Bottom of the lowest band, from local energies, in a base-centred orthorhombic lattice with space group Aea2

A particle in the infinite continuum has H = −∇² + V, where

V = 0.8 C₁ + 2 C₂ + 1.5 C₃
C₁ = sin 2z
C₂ = cos x cos y cos z
C₃ = sin 2x sin y cos z

The coordinates are the phases bᵢ·r of the conventional cell's reciprocal basis, so ∇² = ∂x² + 1.5∂y² + 0.5∂z², with energies in units of ħ²b₁²/2m. Reciprocal vectors G = (h, j, l) have integer entries with j + l even, and |G|² = h² + 1.5j² + 0.5l². Bound the least energy E₀, which is measured from V's mean.

Bounds and percentage ranges are rounded outwards (lower limits down, upper ones up). Percentages come from the printed numbers.

Term by term V ≥ −(0.8×1 + 2×1 + 1.5×1) = −4.3, and subdividing the cell proves V ≥ v = −2.58. To improve on E₀ ≥ −2.58, write H = (∇ + ∇S)†·(∇ + ∇S) + ε, with S real and periodic. Here ε = V + ∇²S − |∇S|² is the local energy of exp(−S). The first term is nonnegative and annihilates exp(−S), so min ε ≤ E₀ ≤ max ε (Barta).

Build S from C₁, C₂ and C₃. Each symmetrized wave C below has −∇²C = tC, so its coefficient in ∇Cᵢ·∇Cⱼ is that in CᵢCⱼ times (tᵢ + tⱼ − t)/2.

wave | t | size at most
C₁ | 2 | 1
C₂ | 3 | 1
C₃ | 6 | 1
C₄ = cos 2z | 2 | 1
C₅ = cos x cos y sin z | 3 | 1
C₆ = cos 2x | 4 | 1
C₇ = sin 2x sin y sin z | 6 | 1
C₈ = cos 2x cos 2z | 6 | 1
C₉ = cos 2y | 6 | 1
C₁₀ = sin x sin 2y | 7 | 1
C₁₁ = cos x cos y sin 3z | 7 | 1
C₁₂ = cos 2y cos 2z | 8 | 1
C₁₃ = cos 4z | 8 | 1
C₁₄ = sin x sin 2y cos 2z | 9 | 1
C₁₅ = cos 2x cos 2y | 10 | 1
C₁₆ = sin 2x sin y sin 3z | 10 | 1
C₁₇ = cos 2x cos 2y cos 2z | 12 | 1
C₁₈ = sin 3x sin 2y | 15 | 1
C₁₉ = cos 4x | 16 | 1
C₂₀ = sin 3x sin 2y cos 2z | 17 | 1
C₂₁ = cos 4x cos 2z | 18 | 1
C₂₂ = cos 4x cos 2y | 22 | 1
C₂₃ = cos 4x cos 2y cos 2z | 24 | 1

C₁² = 1/2 − (1/2) C₁₃, so |∇C₁|² = 1 + C₁₃
C₁C₂ = (1/2) C₅ + (1/2) C₁₁, so ∇C₁·∇C₂ = (1/2) C₅ − (1/2) C₁₁
C₁C₃ = (1/2) C₇ + (1/2) C₁₆, so ∇C₁·∇C₃ = (1/2) C₇ − (1/2) C₁₆
C₂² = 1/8 + (1/8) C₄ + (1/8) C₆ + (1/8) C₈ + (1/8) C₉ + (1/8) C₁₂ + (1/8) C₁₅ + (1/8) C₁₇, so |∇C₂|² = 3/8 + (1/4) C₄ + (1/8) C₆ − (1/8) C₁₂ − (1/4) C₁₅ − (3/8) C₁₇
C₂C₃ = (1/8) C₁₀ + (1/8) C₁₄ + (1/8) C₁₈ + (1/8) C₂₀, so ∇C₂·∇C₃ = (1/8) C₁₀ − (3/8) C₁₈ − (1/2) C₂₀
C₃² = 1/8 + (1/8) C₄ − (1/8) C₉ − (1/8) C₁₂ − (1/8) C₁₉ − (1/8) C₂₁ + (1/8) C₂₂ + (1/8) C₂₃, so |∇C₃|² = 3/4 + (5/8) C₄ − (3/8) C₉ − (1/4) C₁₂ + (1/4) C₁₉ + (3/8) C₂₁ − (5/8) C₂₂ − (3/4) C₂₃

For S = s₁C₁ + s₂C₂ + s₃C₃, ε has mean −s₁² − 0.375 s₂² − 0.75 s₃², and its terms include C₁ times 0.8 − 2 s₁, C₂ times 2 − 3 s₂ and C₃ times 1.5 − 6 s₃.

The coefficients 0.4, 2/3 and 0.25 would make ∇²S cancel V. Tuned for a term-by-term estimate, S = 0.042 C₁ + 0.66 C₂ + 0.25 C₃ gives
ε = −0.211989 + 0.716 C₁ + 0.02 C₂ − 0.1479625 C₄ − 0.02772 C₅ − 0.05445 C₆ − 0.0105 C₇ + 0.0234375 C₉ − 0.04125 C₁₀ + 0.02772 C₁₁ + 0.070075 C₁₂ − 0.001764 C₁₃ + 0.1089 C₁₅ + 0.0105 C₁₆ + 0.16335 C₁₇ + 0.12375 C₁₈ − 0.015625 C₁₉ + 0.165 C₂₀ − 0.0234375 C₂₁ + 0.0390625 C₂₂ + 0.046875 C₂₃.
The waves add up to at most 1.8374 in size, so E₀ ≥ −2.050.

Tuned for the true minimum, S = 0.26 C₁ + 0.49 C₂ + 0.2 C₃ gives
ε = −0.1876375 + 0.28 C₁ + 0.53 C₂ + 0.3 C₃ − 0.085025 C₄ − 0.1274 C₅ − 0.0300125 C₆ − 0.052 C₇ + 0.015 C₉ − 0.0245 C₁₀ + 0.1274 C₁₁ + 0.0400125 C₁₂ − 0.0676 C₁₃ + 0.060025 C₁₅ + 0.052 C₁₆ + 0.0900375 C₁₇ + 0.0735 C₁₈ − 0.01 C₁₉ + 0.098 C₂₀ − 0.015 C₂₁ + 0.025 C₂₂ + 0.03 C₂₃.
Subdivision proves −0.842 ≤ ε ≤ 0.71 everywhere.

Since min ε is concave in S, it can be maximized numerically, and then proved by subdivision. The listed waves join S in order of their terms' sizes in the last ε above. The shortfall is measured from the upper end of −0.3719 ≤ E₀ ≤ −0.3718, which Ritz's method and a Schur complement give in 442 fully symmetric functions (the ground state is positive, so it has that symmetry).

waves in S | rounded coefficients of C₁, C₂, C₃ | E₀ ≥ | relative shortfall | time
C₁, C₂ and C₃ | 0.27, 0.49, 0.20 | −0.842 | 126% | 79 ms
+ C₅, C₁₁ | 0.24, 0.47, 0.20 | −0.834 | 124% (little gain) | 0.2 s
+ C₄, C₁₇, C₂₀ | 0.31, 0.57, 0.22 | −0.638 | 72% | 0.6 s
+ C₇, C₁₃, C₁₅, C₁₆, C₁₈ | 0.33, 0.60, 0.23 | −0.525 | 41% | 2.4 s
+ C₆, C₈, C₉, C₁₀, C₁₂, C₁₄, C₁₉, C₂₁, C₂₂, C₂₃ | 0.34, 0.63, 0.24 | −0.455 | 22% | 0.6 s
+ 23 more from the previous row's ε | 0.36, 0.64, 0.24 | −0.417 | 12% | 1.4 s

Add one wave to C₁, C₂ and C₃ and optimize again, for six of the 20 others. C₄ with a rounded coefficient of −0.023 gives E₀ ≥ −0.794 (removing 10% of the shortfall) and C₁₇ with 0.010 gives −0.751 (19%). C₅, C₁₁, C₁₈ and C₂₀ each remove little or nothing.

Second-order perturbation theory gives −0.8²×(1/2)/2 − 2²×(1/8)/3 − 1.5²×(1/8)/6 ≈ −0.37354, which is provably too low, by 0.44% to 0.47% of |E₀|.